Two spinless fermions in a tilted box with a barrier, in one dimension

Two spinless fermions (ħ = m = 1) move in the continuum between hard walls at x = ±5, in the potential v(x) = 0.5x + 2χ[−0.5, 0.5], where χ is 1 on its interval and 0 elsewhere. They have the Gaussian repulsion w(r) = 2 exp(−r²). E is the lowest level, and E′ the second level.

Bounds, including those on one-particle levels and Onsager's cost, are rounded outwards (lower ones down, upper ones up). Tabulated gaps come from the printed numbers.

The lowest one-particle levels are:
orbital | free wavenumber | energy to first order in v | certified at least
1 | (1/10)π | 0.049 + 0.397 | −1.331
2 | (1/5)π | 0.197 + 0.013 | −0.419
3 | (3/10)π | 0.444 + 0.372 | 0.564
4 | (2/5)π | 0.790 + 0.049 | 1.143
5 | (1/2)π | 1.234 + 0.327 | 1.801
6 | (3/5)π | 1.777 + 0.099 | 2.116
Dropping w gives E ≥ −1.331 − 0.419 = −1.750.

Onsager: w is positive definite, so the two particles with countercharges 0.8 and 0.7 at −4 and −1.75 have energy ≥ 0, self-terms included. In place of their repulsion, v gains 0.8w(|x + 4|) + 0.7w(|x + 1.75|), at a cost of ½(2 + 0.8² + 0.7²)w(0) + 0.56w(2.25) ≤ 3.138. The new levels give E ≥ −0.105 + 0.779 − 3.138 = −2.464, worse than dropping w.

A preliminary trial state gives E ≤ −1.5. Bazley's inequality w ≥ P[P(w + c)⁻¹P]⁻¹P − c holds for any projection P and shift c > 0. If P keeps the orbital products with energy under the cutoff −1.5 + c, all others stay at or above −1.5, and a finite matrix gives the bound. For the orbitals (1,2) alone, ⟨w⟩ ≈ 0.646 − 0.335 ≈ 0.311 would become 1/1.115 − 0.7 ≈ 0.197 at c = 0.7. The cutoff −0.8 keeps one state and gives −1.552. The best trial state's main configurations in the first eight orbitals have these uncertified weights.
orbitals | energy | in that matrix's lowest state | in the best trial state
(1,2) | −1.331 − 0.419 = −1.750 | 1.0000 | 0.9655
(1,3) | −1.331 + 0.564 = −0.767 | left out | 0.0208
(2,3) | −0.419 + 0.564 = 0.145 | left out | 0.0100
(2,5) | −0.419 + 1.801 = 1.382 | left out | 0.0011
(3,5) | 0.564 + 1.801 = 2.365 | left out | 0.0007
(2,4) | −0.419 + 1.143 = 0.724 | left out | 0.0003
(3,6) | 0.564 + 2.116 = 2.680 | left out | 0.0003
all others | – | under 0.0005 | 0.0013

Rayleigh–Ritz gives upper bounds, and gaps are relative to w's effect, 0.249.
c | cutoff | states | lower | upper | gap | time
0.7 | −0.8 | 1 | −1.56 | −1.43 | 52% | 50 ms
1.5 | 0 | 3 | −1.520 | −1.463 | 23% | 50 ms
3 | 1.5 | 8 | −1.506 | −1.492 | 5.6% | 50 ms
5 | 3.5 | 20 | −1.5021 | −1.4990 | 1.2% | 50 ms
10 | 8.5 | 54 | −1.50133 | −1.50115 | 0.072% | 60 ms
30 | 28.5 | 205 | −1.501307 | −1.501293 | 0.0056% | 0.12 s
So −1.501307 ≤ E ≤ −1.501293. Even without w, the enclosures of the orbital energies would leave a gap of 7.4×10⁻⁶. The trial state has ⟨w⟩ ≈ 0.194 and largest natural occupations 0.998, 0.998, 0.002, 0.002.

The same method encloses the other states.
state | bound without w | main orbitals and weight | lower | upper | minus E
second level | −0.767 | (1,3), 91% | −0.460262 | −0.460210 | [1.041031, 1.041097]
third level | −0.188 | (1,4), 95% | −0.159815 | −0.159783 | [1.341478, 1.341524]

Other repulsions give:
w | E | E′ − E
0.2 exp(−r²) | [−1.71810, −1.71808] | [0.98772, 0.98779]
0.5 exp(−r²) | [−1.67523, −1.67521] | [0.99603, 0.99609]
exp(−r²) | [−1.61032, −1.61030] | [1.01104, 1.01112]
3 exp(−r²) | [−1.41403, −1.41401] | [1.06127, 1.06136]